TE gap above band 4 of a centred rectangular photonic crystal of square holes, with plane group c2mm

Light in the plane of an infinite crystal obeys −∇·(∇H/ε) = (2πν)² H, for the field perpendicular to the plane, where ν is 1 over the vacuum wavelength. The cell is spanned by perpendicular vectors of lengths 1 and 0.8, with the extra translation (1/2, 1/2). With centres in fractional coordinates, ε = 1 in squares of side 0.26 (parallel to the axes) centred at (0.2, 0) and (0.3, 1/2); and ε = 16 elsewhere. Bound max ν₄(k) and min ν₅(k) over the Brillouin zone.

Bounds, including that on |k|, are rounded outwards (lower ones down, upper ones up). So are the percentages that bound gap/midgap, which come from the printed bounds on ν.

Wave vectors are listed in the reciprocal basis, so exp(2πi G·r) is periodic for integers G = (h, j) with h + j even, and |G|² = h² + 1.5625j². The squares fill f = 4×0.26²/0.8 ≈ 0.3380 of the cell. So 1/ε has mean 0.3794 and Fourier coefficients (15/16) × f F S, where F is the product of sin x/x at x = π × side × each Cartesian component of G, and S is the mean of exp(−2πi G·r) over the centres. These are the first few, with each entry calculated from unrounded values:

G | G² | F | S | coefficient
(1, 1) | 2.5625 | 0.745 | 0.309 | 0.0730
(2, 0) | 4 | 0.611 | −0.809 | −0.1566
(0, 2) | 6.25 | 0.436 | 1 | 0.1383
(2, 2) | 10.25 | 0.267 | −0.809 | −0.0683
(3, 1) | 10.5625 | 0.217 | −0.809 | −0.0557
(1, 3) | 15.0625 | 0.023 | 0.309 | 0.0022
(4, 0) | 16 | −0.038 | 0.309 | −0.0038

Write [g] for a function's matrix in the kept plane waves. Ritz's method, with [1/ε], gives upper bounds. By Cauchy–Schwarz, multiplication by a positive g is at least the operator that is [1/g]⁻¹ on those waves and 0 on the rest. Apply that to g = 1/ε − 1/c, with a constant c > 16. The omitted waves then decouple and see ε = c. So replacing [1/ε] by 1/c + [1/g]⁻¹ gives lower bounds, so long as each omitted wave has |k + G|² ≥ cν².

Symmetry and time reversal leave 1/4 of the zone, a quadrilateral with corners Γ = (0, 0), (1, 0), (1, 9/50) and (0, 41/50). There |k| ≤ 1.025, so c = (least omitted |G| − 1.025)²/0.79², rounded down, serves up to ν = 0.79. The usual inverse rule, [ε]⁻¹, is the limit c → ∞, which has no such guarantee. Where a coarse search puts the edges:

waves | next G² | c | ν₄ at about (0, 0.410) | ν₅ at about (0.500, 0.295) | ν₅ by the inverse rule | time
21 | 16 | 14.1 | ≤ 0.726, no lower bound | ≤ 0.874, no lower bound | 0.648 | 3 ms
59 | 48.0625 | 55.9 | [0.565, 0.628] | [0.654, 0.762] | 0.664 | 8 ms
199 | 160.0625 | 216 | [0.575, 0.602] | [0.673, 0.720] | 0.674 | 42 ms
593 | 478.0625 | 695 | [0.578, 0.593] | [0.678, 0.706] | 0.679 | 0.7 s

With 593 waves, the symmetry points and corners have:

k | vacuum ν² | ν₄ | ν₅
Γ | 0, 41/16 (×4) | [0.520, 0.542] | [0.709, 0.745]
(1/2, 1/2) | 0.64 (×2), 2.64 (×2), 3.77 (×2) | [0.558, 0.576] | [0.679, 0.705]
(1, 0) | 1 (×2), 25/16 (×2), 89/16 (×4) | [0.507, 0.529] | [0.741, 0.760]
(1, 9/50) | 1.05 (×3), 2.18, 5.05 (×2) | [0.528, 0.549] | [0.721, 0.742]

The quadratic form is convex in k. So on a triangle, the top Ritz value in the centre's four lowest states is greatest at a corner, and bounds ν₄ from above. Five triangles give ν₄ ≤ 0.680:

corners | its ν there
Γ, (1/2, 9/100), (1/2, 1/2) | 0.614, 0.556, 0.612
Γ, (1/2, 1/2), (0, 41/50) | 0.658, 0.595, 0.665
Γ, (1, 0), (1/2, 9/100) | 0.680, 0.548, 0.540
(1/2, 9/100), (1, 0), (1, 9/50) | 0.557, 0.531, 0.552
(1/2, 9/100), (1, 9/50), (1/2, 1/2) | 0.544, 0.572, 0.621

For ν₅, take the lower-bound form, replace it by its tangent in k at the centre, and add a large penalty, of rank four, on its own four lowest states there. The least eigenvalue is then at most ν₅², and concave in k, so it's least at a corner. Five triangles give ν₅ ≥ 0.600:

corners | its ν there
Γ, (1/2, 1/2), (0, 41/100) | 0.652, 0.650, 0.678
Γ, (1, 0), (1/2, 9/100) | 0.616, 0.711, 0.689
Γ, (1, 9/50), (1/2, 1/2) | 0.600, 0.692, 0.648
(0, 41/100), (1/2, 1/2), (0, 41/50) | 0.664, 0.663, 0.693
(1/2, 9/100), (1, 0), (1, 9/50) | 0.668, 0.737, 0.717

Now bisect the worst cell repeatedly, each half keeping its parent's bound if that is better.

triangles | max ν₄ ≤ | min ν₅ ≥ | gap/midgap ≥ | time
2 + 2 | 0.763 | 0.530 | not proved | 0.6 s
5 + 5 | 0.680 | 0.600 | not proved | 2.1 s
20 + 20 | 0.600 | 0.671 | 11.1% | 7.9 s
80 + 80 | 0.597 | 0.677 | 12.5% | 32 s

So 0.597 < ν < 0.677 has no TE mode. Conversely ν₄ ≥ 0.580 at about (0, 0.513) and ν₅ ≤ 0.705 at (1/2, 1/2), which encloses both edges and limits the ratio to 19.5%. Before rounding, the cutoff's uncertainty in those two levels makes up 95% of the enclosures' combined width. Those two Ritz states hold 95% and 88% of their electric energy where ε = 16.

With 295 waves and other sizes:

side | max ν₄ | min ν₅
0.23 | [0.551, 0.569] | [0.618, 0.674]
0.25 | [0.568, 0.590] | [0.655, 0.694]
0.27 | [0.584, 0.615] | [0.692, 0.735]
0.29 | [0.611, 0.644] | [0.734, 0.780]

Raising ε anywhere lowers every frequency, so 0.615 < ν < 0.655 stays free of TE modes even if each side errs independently by up to 0.01.